Five protons and six neutrons in the 0g9/2 shell with pairing and a quadrupole force: bounds on the lowest T = 1/2 level

Five protons and six neutrons occupy one j = 9/2 orbit, a finite basis of 20 states, as in the simplest model of ⁹¹Rh on a ⁸⁰Zr core. In MeV,
H = −5 n₀ − 0.88 n₁ − 0.65 n₂ − 0.35 n₃ − 0.02 n₄ + 0.29 n₅ + 0.48 n₆ + 0.48 n₇ + 0.18 n₈ − 0.55 n₉,
where n_J counts the pairs of angular momentum J = 0, …, 9 (isospin 1 for even J, 0 for odd). The pair energies are those of a quadrupole–quadrupole attraction, rounded, with a further 4 MeV of attraction for J = 0. Bound E, the lowest of the 1,548 levels with isospin T = 1/2 and any total spin I.

After allowing for any numerical error, bounds are rounded outwards (lower ones down, upper ones up), and the certificate's collected terms down. Gaps and percentages come from the printed numbers.

⟨H⟩ depends only on the mean n_J ≥ 0, so minimizing it under any conditions that every state obeys bounds E from below. There are 11·10/2 = 55 pairs, so E ≥ 55·(−5) = −275. Written as a sum over pairs, T² fixes Y = n₀ + n₂ + n₄ + n₆ + n₈ at T(T + 1)/2 + 3·11·9/8 = 75/2. These sum rules give −202.90, at n₀ = 75/2 and n₁ = 35/2.

The square of the rank-k multipole operator (k = 1, …, 9) can't be negative. Recoupled into pairs, it is G_k = 11 + 2 Σ R_k(J) n_J ≥ 0, with R_k(J) = −10(−1)^J{9/2 9/2 J; 9/2 9/2 k} (a 6j symbol). The isovector one (k ≥ 1) is G′_k = 33 + 2 (Σ_(J even) − 3 Σ_(J odd)) R_k(J) n_J ≥ 0. The nine holes form pairs too. In a channel of w = 2J + 1 (singlet) or 3(2J + 1) (triplet) states, reordering the operators counts h_J = n_J + w(1 − 2·11/20) ≥ 0 of them, so n₀ ≥ 3/10, n₁ ≥ 3/10, n₂ ≥ 3/2, n₃ ≥ 7/10, n₄ ≥ 27/10, n₅ ≥ 11/10, n₆ ≥ 39/10, n₇ ≥ 3/2, n₈ ≥ 51/10 and n₉ ≥ 19/10. The SO(5) quasi-spin Casimir gives n₀ = [(11 − v)(15 − v)/4 + t(t + 1) − 3/4]/10 at seniority v and reduced isospin t. State counting allows (v, t) = (1, 1/2), (3, 3/2), (3, 1/2), (5, 5/2) and (5, 3/2), with n₀ = 7/2, 27/10, 12/5, 23/10 and 9/5, and four more, down to 3/10, so n₀ ≤ 7/2.

Of these 29 inequalities the minimum violates 17. Each step imposes the violated one that raises the bound most. Only the closest runners-up are named, and bounds come from the unrounded minima.
1. Imposing n₀ ≤ 7/2 gives E ≥ −55.00, at n₀ = 7/2, n₁ = 35/2 and n₂ = 34. In its place, G′₉ (which was −128) would give −88.32, G₃ (which was −91) would give −101.89 and G₉ (which was −35) would give −111.29.
2. G₁ = 11 − (198 n₀ + 190 n₁ + 174 n₂ + 150 n₃ + 118 n₄ + 78 n₅ + 30 n₆ − 26 n₇ − 90 n₈ − 162 n₉)/99 is −89.3 there. Imposing G₁ ≥ 0 gives E ≥ −40.79, at n₀ = 7/2, n₂ ≈ 23.83, n₈ = 895/88 and n₉ = 35/2. In its place, G′₉ (which was −97) would give −40.90, G₃ (which was −46) would give −45.29 and n₆ ≥ 39/10 would give −50.60.
3. G₉ = 11 − (92378 n₀ − 75582 n₁ + 50388 n₂ − 27132 n₃ + 11628 n₄ − 3876 n₅ + 969 n₆ − 171 n₇ + 19 n₈ − n₉)/46189 is −22.0 there. Imposing G₉ ≥ 0 gives E ≥ −35.26, at n₀ = 7/2, n₁ ≈ 7.12, n₂ ≈ 14.34, n₈ ≈ 19.66 and n₉ ≈ 10.38. In its place, G′₁ (which was −93) would give −35.73.
4. G′₉ = 33 − (92378 n₀ + 226746 n₁ + 50388 n₂ + 81396 n₃ + 11628 n₄ + 11628 n₅ + 969 n₆ + 513 n₇ + 19 n₈ + 3 n₉)/46189 is −24.6 there. Imposing G′₉ ≥ 0 gives E ≥ −29.51, at n₀ = 7/2, n₁ ≈ 3.36, n₂ ≈ 4.30, n₄ ≈ 19.11, n₈ ≈ 10.60 and n₉ ≈ 14.14. In its place, G₃ (which was −30) would give −30.87.
5. G′₂ = 33 + (66 n₀ − 174 n₁ + 43 n₂ − 69 n₃ + n₄ + 57 n₅ − 32 n₆ + 96 n₇ − 12 n₈ − 108 n₉)/33 is −21.7 there. Imposing G′₂ ≥ 0 gives E ≥ −25.86, at n₀ = 7/2, n₁ ≈ 3.35, n₂ ≈ 5.04, n₄ ≈ 15.88, n₇ ≈ 3.51, n₈ ≈ 13.08 and n₉ ≈ 10.64. In its place, n₇ ≥ 3/2 would give −27.95.
6. Imposing n₆ ≥ 39/10 gives E ≥ −24.18, at n₀ = 7/2, n₁ ≈ 3.35, n₂ ≈ 5.75, n₄ ≈ 12.46, n₆ = 39/10, n₇ ≈ 3.92, n₈ ≈ 11.89 and n₉ ≈ 10.23. In its place, G′₁ (which was −26) would give −25.81.
7. G₃ = 11 − (6006 n₀ + 4550 n₁ + 2093 n₂ − 555 n₃ − 2429 n₄ − 2709 n₅ − 1120 n₆ + 1568 n₇ + 2940 n₈ − 1764 n₉)/3003 is −1.23 there. Imposing G₃ ≥ 0 gives E ≥ −23.99, at n₀ = 7/2, n₁ ≈ 3.23, n₂ ≈ 5.43, n₄ ≈ 13.06, n₆ = 39/10, n₇ ≈ 3.92, n₈ ≈ 11.60 and n₉ ≈ 10.34. In its place, G′₁ (which was −23) would give −24.13.
8. G′₁ = 33 − (198 n₀ − 570 n₁ + 174 n₂ − 450 n₃ + 118 n₄ − 234 n₅ + 30 n₆ + 78 n₇ − 90 n₈ + 486 n₉)/99 is −25.0 there. Imposing G′₁ ≥ 0 gives E ≥ −23.74, at n₀ = 7/2, n₁ ≈ 2.48, n₂ ≈ 6.18, n₃ ≈ 1.22, n₄ ≈ 9.13, n₅ ≈ 4.32, n₆ = 39/10, n₈ ≈ 14.78 and n₉ ≈ 9.48. In its place, n₃ ≥ 7/10 would give −23.87.
9. Imposing n₇ ≥ 3/2 gives E ≥ −23.28, at n₀ = 7/2, n₁ ≈ 1.29, n₂ ≈ 5.56, n₃ ≈ 4.12, n₄ ≈ 9.92, n₅ ≈ 1.45, n₆ = 39/10, n₇ = 3/2, n₈ ≈ 14.61 and n₉ ≈ 9.14. In its place, G₅ (which was −3.5) would give −23.51.
Now all 29 hold, and G′₉ is no longer tight. For a certificate, subtract the conditions with rounded multipliers, collect terms, and give all 55 pairs the lowest coefficient:
H ≥ H − 3.732 (7/2 − n₀) − 0.2192 G₁ − 0.3998 G₉ − 0.1681 G′₂ − 0.4309 h₆ − 0.2334 G₃ − 0.0583 G′₁ − 0.3093 h₇ − 0.427 (Y − 75/2)
≥ −11.7527 − 0.2098 n₀ − 0.2093 n₁ − 0.2095 n₂ − 0.2094 n₃ − 0.2095 n₄ − 0.2096 n₅ − 0.2095 n₆ − 0.2096 n₇ − 0.2095 n₈ − 0.2095 n₉
≥ −11.7527 − 55·0.2098 ≥ −23.30. The unrounded certificate, which isn't printed, proves the stronger −23.28.
Leaving out one group at a time, the linear program falls to −25.95 without the odd-rank G_k, to −25.74 without the G′_k, to −25.10 without seniority and to −24.36 without the hole pairs, and can spare the even-rank G_k.

Trial states in this sector bound E from above. The one of seniority 1, with n_J ≈ 3.50, 0.95, 3.86, 2.23, 6.95, 3.50, 10.05, 4.77, 13.14, 6.05, gives E ≤ −14.60. The best T = 1/2 vector in 3,067 determinants (0.1 s), with n_J ≈ 3.33, 1.15, 4.20, 2.36, 7.67, 3.17, 8.96, 4.13, 13.34, 6.70, gives E ≤ −15.42. The best vector's excess of 7.88 MeV over −23.30 comes from the certificate's terms (multiplier times value in the unrounded state), led by 0.1681·16.4 for G′₂ (35%), 0.4309·5.06 for h₆ (28%), 0.3093·2.63 for h₇ (10%), 3.732·0.175 for (7/2 − n₀) (8%) and 0.3998·1.19 for G₉ (6%).

For O of the form a†a†a† (T1) or a†a†a (T2), the three-body terms of O†O + OO† ≥ 0 cancel, which leaves 49 matrix conditions on the n_J, of size ≤ 10. Step 9 violates 30, above all T2 at rank 5/2 and isospin 1/2. That one implies 5 n₀ + 11 n₁ + 18 n₂ − 7 n₃ + 10 n₄ − 12 n₅ + 24 n₆ + 119 n₇ − 31 n₈ − 29 n₉ ≥ 0, where step 9 has −261, and this cut alone gives −21.37. With all 49, a minimum (uncertified) has n_J ≈ 3.50, 1.35, 4.62, 2.58, 8.49, 2.78, 7.42, 3.40, 13.46, 7.40.
conditions | E ≥ | gap | time
sum rules | −202.90 | 1292% | <1 ms
linear program | −23.28 | 54% | 3 ms
+ T1 | −20.07 | 32% | 30 ms
+ T2 | −18.41 | 21% | 70 ms
Gaps to the upper bound are shares of the 14.51 MeV of binding below −0.91, the mean energy of all T = 1/2 states. So −18.41 ≤ E ≤ −15.42 MeV, with the lower bound from the T2 row, whose own certificate isn't printed.

At fixed I, Σ J(J + 1) n_J is fixed too, and each spin gets its own two lower bounds and upper bound. Here are eight of them.
I | levels | linear program | + T1, T2 | E ≤
1/2 | 30 | −19.04 | −14.87 | −10.46
3/2 | 55 | −20.23 | −16.04 | −9.96
5/2 | 80 | −20.17 | −15.98 | −12.78
7/2 | 101 | −20.08 | −15.87 | −13.38
9/2 | 116 | −23.06 | −17.91 | −15.42
11/2 | 126 | −19.83 | −15.57 | −11.65
13/2 | 132 | −19.66 | −15.37 | −12.66
15/2 | 130 | −19.47 | −15.14 | −10.97
The lowest T = 1/2 level lies at or below −15.42. Run on all 25 possible spins, listed or not, the linear program leaves I ≤ 25/2 for it, the least bound among the rest being −14.09 at I = 27/2. Adding T1 and T2 leaves 3/2 ≤ I ≤ 11/2, the least bound among the rest being −15.37 at I = 13/2. The least of all the spins' bounds, at I = 9/2, sharpens the result to E ≥ −17.91 MeV.